Frustrating spins 1/2 on an 11-site fragment of the face-centred cubic lattice

All 11 sites have spin s = 1/2. H = Σ J Sᵢ·Sⱼ over 18 bonds:
J = 1 on 1–3, 2–3, 2–4, 3–5, 4–5, 4–7, 5–9, 6–9, 8–9, 9–10, 9–11
J = x on 3–4, 5–6, 5–8, 6–8, 6–10, 8–11, 10–11
As x rises from 0, bound the first point x* at which the ground state's total spin changes.

Bounds are rounded outwards (lower ones down, upper ones up), and the intercepts and slopes of the states' lines are rounded up. Percentages come from the printed bounds.

Write H = A + xB. For x ≤ 0, Lieb–Mattis applies to the sublattices {1,2,5,6,7,8,10,11} and {3,4,9}, of spins 8×1/2 = 4 and 3×1/2 = 3/2, so S = 5/2. Let E be the lowest energy with S = 5/2, and F that of the other 5 sectors. Certified diagonalization (<0.1 s) gives, at x = 0:
S | multiplets | energy ≥ | slope ⟨B⟩ ≤
1/2 | 132 | −3.826 | 0.881
3/2 | 165 | −3.975 | 1.294
5/2 | 110 | −4.130 | 1.588
7/2 | 44 | −2.578 | 1.658
9/2 | 10 | −0.345 | 1.714
11/2 | 1 | 2.749 | 1.751

Split B into solvable pieces, with S(…) summing spins:
  (1/3) S(6,11)·S(8,10) ≥ −(1/3)×1×(1 + 1) = −2/3
  (1/3) S(5,6,8)² ≥ (1/3)×(1/2)×(3/2) = 1/4
  (1/3) S₆·S(5,10) ≥ −(1/3)×(1/2)×(1 + 1) = −1/3; likewise S₈·S(5,11)
  (1/3) S₁₀·S(6,11) ≥ −(1/3)×(1/2)×(1 + 1) = −1/3; likewise S₁₁·S(8,10)
  S₃·S₄ ≥ −(1/2)×(1/2 + 1) = −3/4
Pairs in several pieces get their full J: 2/3 + 1/3 = 1 on 5–6, 6–8; 3×1/3 = 1 on 6–10, 10–11 (and pairs equivalent by symmetry). Subtract the squares' s(s+1) terms, 1×(3/4) = 3/4. So B ≥ −2/3 + 1/4 − 2×1/3 − 2×1/3 − 3/4 − 3/4 = −13/4. By Weyl, F ≥ −3.975 − 3.25x while E's state at x = 0 gives E ≤ −4.129 + 1.588x, so x* ≥ 0.154/4.838 ≥ 0.0318.

E and F are concave, so they lie above their chords and below their states' lines ⟨A⟩ + x⟨B⟩. The spin holds while one of E's lines is under F's chords, and has changed once one of F's lines is under E's chords. A coarse scan first finds the spin changed at x = 0.5, so start there.
x = 0.5: E ≥ −3.364 with line −4.091 + 1.456x, and F ≥ −3.954 (S = 3/2) with line −3.602 − 0.701x.
  −4.129 + 1.588x minus F's chord is −0.154 at 0 and 0.619 at 0.5, so x* ≥ 0.5×0.154/0.773 ≥ 0.099.
  −3.602 − 0.701x minus E's chord is 0.528 at 0 and −0.5885 at 0.5, so x* ≤ 0.5×0.528/1.1165 ≤ 0.24.
x = 0.2: E ≥ −3.816 with line −4.125 + 1.55x, and F ≥ −3.749 (S = 3/2) with line −3.614 − 0.667x.
  [0, 0.2] is safe: at worst, at 0.2, −3.815 < −3.749.
  −4.125 + 1.55x minus F's chord is −0.066 at 0.2 and 0.604 at 0.5, so x* ≥ 0.2 + 0.3×0.066/0.67 ≥ 0.2295.
  −3.614 − 0.667x minus E's chord is 0.0686 at 0.2 and −0.5835 at 0.5, so x* ≤ 0.2 + 0.3×0.0686/0.6521 ≤ 0.2316.
x = 0.233: E ≥ −3.765 with line −4.1241 + 1.5414x, and F ≥ −3.7704 (S = 3/2) with line −3.6141 − 0.6706x.
  −4.1241 + 1.5414x minus F's chord is −0.06682 at 0.2 and 0.0054462 at 0.233, so x* ≥ 0.2 + 0.033×0.06682/0.0722662 ≥ 0.2305.
  −3.6141 − 0.6706x minus E's chord is 0.06778 at 0.2 and −0.0053498 at 0.233, so x* ≤ 0.2 + 0.033×0.06778/0.0731298 ≤ 0.2306.

So 0.2305 ≤ x* ≤ 0.2306. The width is 0.043% of the lower end, and Weyl's bound reached 14% of that end. To first order in x, S = 1/2 would cross at (−3.826 + 4.13)/(1.588 − 0.881) ≈ 0.430. Classical spins start to cant near 0.217. Further diagonalization finds a ground state with S = 3/2 at x = 0.232 and 0.5; S = 1/2 at x = 1, 1.5, 2, 3, 5 and 10.